Barta's bound for the XXZ model on a polyhedron of 12 triangles and 6 quadrilaterals

For 14 spins 1/2, H = Σ (−SᵢˣSⱼˣ − SᵢʸSⱼʸ + 0.5 SᵢᶻSⱼᶻ) over 30 bonds: the path 1–2–…–13, 1–4, 1–6, 2–4, 2–6, 2–7, 2–13, 3–12, 4–11, 4–12, 5–10, 6–8, 6–9, 8–10, 8–13, 8–14, 10–12, 10–14, 12–14. Bound the lowest energy E with total Sᶻ = 0, and the step from E to the lowest energy with Sᶻ = 1.

Bounds are rounded outwards (lower ones down, upper ones up) unless marked “about”, and the stars' minima are rounded down. Errors and the step's range come from the printed bounds.

Every exchange element is −1/2, though the graph has odd loops, so E ≥ min Hψ/ψ for any ψ > 0 on the 3432 configurations with 7 spins down. If a counts antiparallel bonds, ψ = 1 has Hψ/ψ = 3.75 − 0.75a. As a is at most 24 and averages 30×2×7×7/(14×13) = 210/13, −14.25 ≤ E ≤ −8.365.

Take ψ = tᵃ with t = 1.18. Exchanging an antiparallel bond's spins adds −½t^(the change in a) to the diagonal energy. The worst configuration at each a:
a | configurations | down spins of the worst | Hψ/ψ
24 | 2 | {1,2,5,8,9,11,12} | −2.25 − ½(12t⁻³ + 6t⁻⁵ + 6t⁻⁶) ≥ −8.325
22 | 18 | {1,2,3,5,8,9,12} | −1.75 − ½(4t⁻¹ + 8t⁻³ + 4t⁻⁴ + 4t⁻⁵ + 2t⁻⁶) ≥ −8.156
21 | 64 | {1,2,4,6,8,10,12} | −1.5 − ½(9t⁻¹ + 12t⁻³) ≥ −8.966
20 | 120 | {1,3,5,7,8,10,12} | −1.25 − ½(4t + 10t⁻¹ + 2t⁻² + 4t⁻³) ≥ −9.783
19 | 216 | {2,3,5,6,8,10,11} | −1 − ½(t² + 5t + 9t⁻¹ + t⁻² + 3t⁻³) ≥ −9.732
18 | 478 | {1,3,6,7,8,10,11} | −0.75 − ½(t³ + 6t + 2 + 7t⁻¹ + 2t⁻³) ≥ −9.687
17 | 744 | {3,4,5,7,8,10,12} | −0.5 − ½(3t³ + t² + 4t + 1 + 7t⁻¹ + t⁻³) ≥ −9.792
16 | 624 | {3,5,6,7,8,10,11} | −0.25 − ½(4t³ + 2t² + 4t + 6t⁻¹) ≥ −9.831
15 | 408 | {2…6,8,9} | −½(t⁵ + t⁴ + 3t³ + 4t + 1 + 4t⁻¹ + t⁻³) ≥ −9.438
14 | 330 | {1,2,6,8,9,11,13} | 0.25 − ½(2t⁵ + 4t³ + 2t² + 2t + 4t⁻¹) ≥ −9.592
13 | 216 | {1,2,3,4,6,8,9} | 0.5 − ½(2t⁵ + t⁴ + 3t³ + t² + 4t + t⁻¹ + t⁻³) ≥ −9.006
12 | 104 | {2…7,9} | 0.75 − ½(3t⁵ + 2t⁴ + 3t³ + 3t + t⁻¹) ≥ −9.279
11 | 48 | {1,2,4…8} | 1 − ½(t⁶ + 2t⁵ + 3t³ + t² + 2t + 2t⁻¹) ≥ −7.826
10 | 54 | {1…6,9} | 1.25 − ½(2t⁶ + 4t⁵ + 4t³) ≥ −9.312
8 | 6 | {1…7} | 1.75 − ½(2t⁷ + 2t⁶ + 4t⁵) ≥ −8.711
So E ≥ −9.831. Raising t worsens the row a = 16, and lowering it a = 20. Numerically, those values of a hold 14% and 9.9% of the true state's weight.

For comparison, a star of d bonds with Sᶻ = m has its lowest level at −Δ/4 − ½√((d+1)²/4 + (Δ² − 1)m²) if |m| ≤ (d − 1)/2, where Δ = 0.5 is the zz coupling. Its polarized states, at Δd/4, lie higher. H is half the sum of the stars of 3 and 6 bonds around every site, with the minima −0.125 − 4/4 and −0.125 − ½√(3.5² − 0.75×0.5²), so E ≥ ½(−8×1.125 − 6×1.862) = −10.086.

The eigenvector certifies −9.01781 ≤ E ≤ −9.01780. Barta's and Rayleigh's bounds, each optimized, with parameters counted after symmetry and errors relative to that upper end:
  tᵃ (1 parameter): −9.801 (8.7%) and −8.966 (0.57%)
  a factor per bond (4 parameters): −9.636 (6.9%) and −8.982 (0.40%)
  + pairs at distance 2 (11 parameters): −9.260 (2.7%) and −9.0147 (0.034%)
  + all pairs (12 parameters): −9.252 (2.6%) and −9.0147 (0.034%)
Rayleigh's best t is about 1.173, and at its unrounded value Barta's bound is about −9.82.

With 6 spins down, such functions give [−9.101, −8.8213]. So by them alone the step lies between −9.101 + 9.0147 = −0.0863 and −8.8213 + 9.252 = 0.4307, which doesn't even show its sign. That sector's eigenvector certifies [−8.82705, −8.82704], and the two eigenvectors narrow the difference to [0.19075, 0.19077].